Cutting a 2×5 ladder into fragments: lower bounds in the Hubbard model

The 10 sites have one orbital each, and the 13 bonds are 1–2–3–4–5, 6–7–8–9–10, 1–6, 2–7, 3–8, 4–9 and 5–10. The Hamiltonian is H = −t Σ hᵢⱼ + U Σ nᵢ↑nᵢ↓, where hᵢⱼ = Σσ (c†ᵢσ cⱼσ + h.c.) hops along a bond. Here t = 1 and U = 3, so energies are in units of t.

We bound E₀, the lowest energy of this finite lattice model with six electrons, using interacting pieces of at most six sites.

Bounds are rounded outwards (lower ones down, upper ones up, after a tiny safety margin that can shift even round values), unless marked “about”. Gaps and percentages come from the printed numbers.

From above, the best determinant found, which breaks spin symmetry with |n↑ − n↓| up to 0.45, gives −8.933 and a Lanczos vector of spin 0 over 14,400 determinants gives E₀ ≤ −9.598, with a hopping energy of −10.8. For a lower bound, put xᵢ = nᵢ − 1 and qᵢ = xᵢ²/2. Since Σxᵢ = −4, the on-site terms equal 3Σqᵢ − 6, and any multiple μ(Σxᵢ + 4) can be subtracted. If H is cut into pieces, E₀ is at least the sum of their lowest eigenvalues, each taken over all electron numbers N and spins S (Anderson's bound).

Start with the squares. Each term is shared equally among those of the four pieces that contain it. Here μ = −1.8, which leaves a constant of 1.2. Like pieces share a row.

piece | how many | N, S | energy ≥
−(h₁₂ + h₁₆ + h₆₇) − 0.5h₂₇ + 3(q₁ + q₆) + 1.5(q₂ + q₇) + 1.8(x₁ + x₆) + 0.9(x₂ + x₇) | 2 | 2, 0 | −3.567
−(h₂₃ + h₇₈) − 0.5(h₂₇ + h₃₈) + 1.5(q₂ + q₃ + q₇ + q₈) + 0.9(x₂ + x₃ + x₇ + x₈) | 2 | 2, 0 | −3.029

So E₀ ≥ 1.2 − 2×3.567 − 2×3.029 = −11.992.

The next table tunes the shares, then adds a free-electron piece that spans the whole graph (its minimum is −Σ|one-electron levels|), and then lets overlapping pieces trade terms Sᵢ·Sⱼ, xᵢxⱼ and longer hops that cancel in the sum. Each entry has its own tuned μ. A piece that lies inside a larger one is dropped.

pieces | how many | sites in each | equal | tuned | free piece | trades | gap/hopping energy | seconds
bonds | 13 | 2 | −14.724 | −14.503 | −11.214 | −11.214 | 15% | 0.6
stars (a site and its neighbours) | 10 | 3–4 | −13.618 | −12.360 | −10.954 | −10.522 | 8.6% | 0.8
connected triples | 22 | 3 | −14.644 | −13.849 | −11.052 | −10.855 | 12% | 1.1
squares | 4 | 4 | −11.984 | −11.745 | −10.673 | −10.424 | 7.6% | 0.6
connected sets of four | 32 | 4 | −13.286 | −11.484 | −10.661 | −10.330 | 6.8% | 4.6
fused squares (joined in pairs where they share a bond) | 3 | 6 | −10.153 | −9.828 | −9.828 | −9.783 | 1.7% | 6.8
bonds with all their neighbours | 7 | 6 | −11.138 | −9.828 | −9.828 | −9.779 | 1.7% | 18

For the bonds with all their neighbours, the three steps remove 85%, 0% and 3% of the equal shares' gap. Without the free piece, the tuned bonds, stars, connected triples, squares and connected sets of four do worse than simply dropping U, which gives about −11.46.

Here is a whole certificate on the fused squares, with the shares from the column “trades” rounded. Here μ = −1.73, which leaves a constant of 0.92. Copies are images under the symmetries of H. A piece's slack is its mean in the symmetry-averaged trial state less its bound.

piece | copies | N, S | energy ≥ | slack
−0.95(h₁₂ + h₆₇) − 0.03(h₁₃ + h₁₈ + h₂₈ + h₃₆ + h₃₇ + h₆₈) − 1.03h₁₆ + 0.05(h₁₇ + h₂₆) − 0.66(h₂₃ + h₇₈) − 0.82h₂₇ − 0.32h₃₈ + 3(q₁ + q₆) + 2.66(q₂ + q₇) + 0.72(q₃ + q₈) + 1.7(x₁ + x₆) + 1.32(x₂ + x₇) + 0.37(x₃ + x₈) − 0.07(x₂x₃ + x₇x₈) + 0.02x₂x₇ − 0.09(x₂x₈ + x₃x₇) − 0.1x₃x₈ + 0.07(S₂·S₃ + S₇·S₈) − 0.07S₂·S₇ + 0.06(S₂·S₈ + S₃·S₇) + 0.01S₃·S₈ | 2 | 4, 0 | −4.249 | 0.065
−0.27(h₂₃ + h₃₄ + h₇₈ + h₈₉) − 0.04(h₂₄ + h₂₉ + h₄₇ + h₇₉) − 0.25(h₂₇ + h₄₉) + 0.1(h₂₈ + h₃₇ + h₃₉ + h₄₈) − 0.45h₃₈ + 0.34(q₂ + q₄ + q₇ + q₉) + 1.56(q₃ + q₈) + 0.34(x₂ + x₄ + x₇ + x₉) + 0.9(x₃ + x₈) + 0.07(x₂x₃ + x₃x₄ + x₇x₈ + x₈x₉) − 0.02(x₂x₇ + x₄x₉) + 0.09(x₂x₈ + x₃x₇ + x₃x₉ + x₄x₈) + 0.2x₃x₈ − 0.07(S₂·S₃ + S₃·S₄ + S₇·S₈ + S₈·S₉) + 0.07(S₂·S₇ + S₄·S₉) − 0.06(S₂·S₈ + S₃·S₇ + S₃·S₉ + S₄·S₈) − 0.02S₃·S₈ | 1 | 4, 1 | −1.583 | 0.039
−0.05(h₁₂ + h₁₇ + h₂₆ + h₄₅ + h₄,₁₀ + h₅₉ + h₆₇ + h₉,₁₀) + 0.03(h₁₃ + h₁₆ + h₁₈ + h₃₅ + h₃₆ + h₃,₁₀ + h₅₈ + h₅,₁₀ + h₆₈ + h₈,₁₀) − 0.07(h₂₃ + h₂₈ + h₃₄ + h₃₇ + h₃₉ + h₄₈ + h₇₈ + h₈₉) + 0.04(h₂₄ + h₂₉ + h₄₇ + h₇₉) + 0.07(h₂₇ + h₄₉) + 0.09h₃₈ + 0.03(x₁ + x₅ + x₆ + x₁₀) + 0.07(x₂ + x₄ + x₇ + x₉) + 0.09(x₃ + x₈) | 1 | free | −0.661 | 0.056

So E₀ ≥ 0.92 − 2×4.249 − 1.583 − 0.661 = −9.822. The slacks of all copies add up to 0.225, which is this certificate's gap up to rounding, and 58% of that lies in the piece on {1, 2, 3, 6, 7, 8} and its image. The best entry in the table of all the cuts gives −9.779 ≤ E₀ ≤ −9.598.